Local energies for the spin-1 XXZ model on a square pyramid

The bonds ⟨ij⟩ are 1–2, 1–4, 1–5, 2–3, 2–5, 3–4, 3–5, 4–5. H = Σ J [Δ SᵢᶻSⱼᶻ − SᵢˣSⱼˣ − SᵢʸSⱼʸ], in the sector whose total Sᶻ is N below its maximum. Enclose the lowest eigenvalue E₀ for
  (a) N = 4; J = 2; Δ = 1/2
  (b) N = 4; J = 2; Δ = −2

Bounds are rounded outwards (lower ones down, upper ones up). Percentages come from the rounded numbers as printed.

(a) Label each site by its number m of steps down from Sᶻ = 1, and write each coefficient as ψ times the root of the product of the binomial coefficients C(2, m). No off-diagonal element is positive, so by Perron–Frobenius some ground state is nonnegative and has every symmetry. Up to the site permutations (1 2 3 4) and (1 3), the amplitudes (with their weights) are ψ₁ on 22000 (4), ψ₂ on 21100 (32), ψ₃ on 21010 (16), ψ₄ on 21001 (32), ψ₅ on 20200 (2), ψ₆ on 20101 (16), ψ₇ on 20002 (4), ψ₈ on 11110 (16), ψ₉ on 11101 (64), ψ₁₀ on 11002 (16), ψ₁₁ on 10102 (8). The weight w counts the configurations that share an amplitude, times that product. H is symmetric for the squared norm Σ wψ², and ⟨H⟩ = Σ wψ(Hψ)/Σ wψ². On the amplitudes, H acts as
  (Hψ)₁ = −8ψ₂ − 8ψ₄
  (Hψ)₂ = −ψ₁ − ψ₂ − 4ψ₃ − 2ψ₄ − ψ₅ − 2ψ₆ − 4ψ₈ − 4ψ₉
  (Hψ)₃ = −8ψ₂ − 4ψ₄ − 4ψ₉
  (Hψ)₄ = −ψ₁ − 2ψ₂ − 2ψ₃ − 2ψ₄ − 2ψ₆ − ψ₇ − 4ψ₉ − 2ψ₁₀
  (Hψ)₅ = −16ψ₂ − 4ψ₅ − 8ψ₆
  (Hψ)₆ = −4ψ₂ − 4ψ₄ − ψ₅ − 2ψ₆ − ψ₇ − 8ψ₉ − 2ψ₁₁
  (Hψ)₇ = −8ψ₄ − 4ψ₆ − 2ψ₇ − 8ψ₁₀
  (Hψ)₈ = −8ψ₂ − 8ψ₉
  (Hψ)₉ = −2ψ₂ − ψ₃ − 2ψ₄ − 2ψ₆ − 2ψ₈ − 4ψ₉ − 2ψ₁₀ − ψ₁₁
  (Hψ)₁₀ = −4ψ₄ − 2ψ₇ − 8ψ₉ − ψ₁₀ − 4ψ₁₁
  (Hψ)₁₁ = −4ψ₆ − 8ψ₉ − 8ψ₁₀ − 2ψ₁₁
The row sums are −16, −19, −16, −16, −28, −22, −22, −16, −16, −19, −22, so E₀ ≥ −28 (Gershgorin).

For any positive ψ, the lowest level is a weighted average of the entry-by-entry ratios Hψ/ψ, as the overlap of ψ with that nonnegative ground state shows. So the least ratio is a lower bound (Barta), while ⟨H⟩ is an upper bound. ψ = (2, 3, 2, 2, 5, 3, 3, 2, 2, 3, 3) gives Hψ = (−40, −44, −40, −39, −92, −56, −58, −40, −39, −45, −58), with ratios of about −20, −14.67, −20, −19.5, −18.4, −18.67, −19.33, −20, −19.5, −15, −19.33. The least gives E₀ ≥ −20, and ⟨H⟩ = (−320 − 4224 − 1280 − 2496 − 920 − 2688 − 696 − 1280 − 4992 − 2160 − 1392)/(16 + 288 + 64 + 128 + 50 + 144 + 36 + 64 + 256 + 144 + 72) ≤ −17.7876.

ψ = (9, 11, 9, 9, 20, 13, 13, 9, 9, 11, 13) gives Hψ = (−160, −192, −160, −164, −360, −237, −238, −160, −164, −197, −238), with ratios of about −17.78, −17.45, −17.78, −18.22, −18, −18.23, −18.31, −17.78, −18.22, −17.91, −18.31. The least gives E₀ ≥ −238/13 ≥ −18.3077, and ⟨H⟩ = (−5760 − 67584 − 23040 − 47232 − 14400 − 49296 − 12376 − 23040 − 94464 − 34672 − 24752)/(324 + 3872 + 1296 + 2592 + 800 + 2704 + 676 + 1296 + 5184 + 1936 + 1352) ≤ −18.0018.

Hence −18.3077 ≤ E₀ ≤ −18.0018, a gap of 2.2% of the trial energy's depth below the best unsymmetrized configuration (at −4). Numerically (uncertified) E₀ ≈ −18.0090, so the lower bound has 98% of the slack.

(b) Now
  (Hψ)₁ = −8ψ₂ − 8ψ₄
  (Hψ)₂ = −ψ₁ + 4ψ₂ − 4ψ₃ − 2ψ₄ − ψ₅ − 2ψ₆ − 4ψ₈ − 4ψ₉
  (Hψ)₃ = −8ψ₂ − 4ψ₄ − 4ψ₉
  (Hψ)₄ = −ψ₁ − 2ψ₂ − 2ψ₃ − 2ψ₄ − 2ψ₆ − ψ₇ − 4ψ₉ − 2ψ₁₀
  (Hψ)₅ = −16ψ₂ + 16ψ₅ − 8ψ₆
  (Hψ)₆ = −4ψ₂ − 4ψ₄ − ψ₅ + 8ψ₆ − ψ₇ − 8ψ₉ − 2ψ₁₁
  (Hψ)₇ = −8ψ₄ − 4ψ₆ + 8ψ₇ − 8ψ₁₀
  (Hψ)₈ = −8ψ₂ − 8ψ₉
  (Hψ)₉ = −2ψ₂ − ψ₃ − 2ψ₄ − 2ψ₆ − 2ψ₈ − 4ψ₉ − 2ψ₁₀ − ψ₁₁
  (Hψ)₁₀ = −4ψ₄ − 2ψ₇ − 8ψ₉ + 4ψ₁₀ − 4ψ₁₁
  (Hψ)₁₁ = −4ψ₆ − 8ψ₉ − 8ψ₁₀ + 8ψ₁₁
The row sums are −16, −14, −16, −16, −8, −12, −12, −16, −16, −14, −12, so E₀ ≥ −16.

ψ = (11, 10, 11, 11, 8, 9, 9, 11, 11, 10, 9) gives Hψ = (−168, −151, −168, −166, −104, −135, −132, −168, −166, −146, −132), with ratios of about −15.27, −15.1, −15.27, −15.09, −13, −15, −14.67, −15.27, −15.09, −14.6, −14.67. The least gives E₀ ≥ −168/11 ≥ −15.2728, and ⟨H⟩ = (−7392 − 48320 − 29568 − 58432 − 1664 − 19440 − 4752 − 29568 − 116864 − 23360 − 9504)/(484 + 3200 + 1936 + 3872 + 128 + 1296 + 324 + 1936 + 7744 + 1600 + 648) = −5451/362 ≤ −15.0580.

ψ = (61, 55, 61, 60, 41, 49, 48, 61, 60, 53, 48) gives Hψ = (−920, −828, −920, −905, −616, −733, −716, −920, −905, −796, −716), with ratios of about −15.08, −15.05, −15.08, −15.08, −15.02, −14.96, −14.92, −15.08, −15.08, −15.02, −14.92. The least gives E₀ ≥ −181/12 ≥ −15.0834, and ⟨H⟩ = (−224480 − 1457280 − 897920 − 1737600 − 50512 − 574672 − 137472 − 897920 − 3475200 − 675008 − 274944)/(14884 + 96800 + 59536 + 115200 + 3362 + 38416 + 9216 + 59536 + 230400 + 44944 + 18432) ≤ −15.0609.

Hence −15.0834 ≤ E₀ ≤ −15.0609, a gap of 0.15% of the trial energy's depth below the best unsymmetrized configuration (at 0). Numerically E₀ ≈ −15.0611, so the lower bound has over 99% of the slack.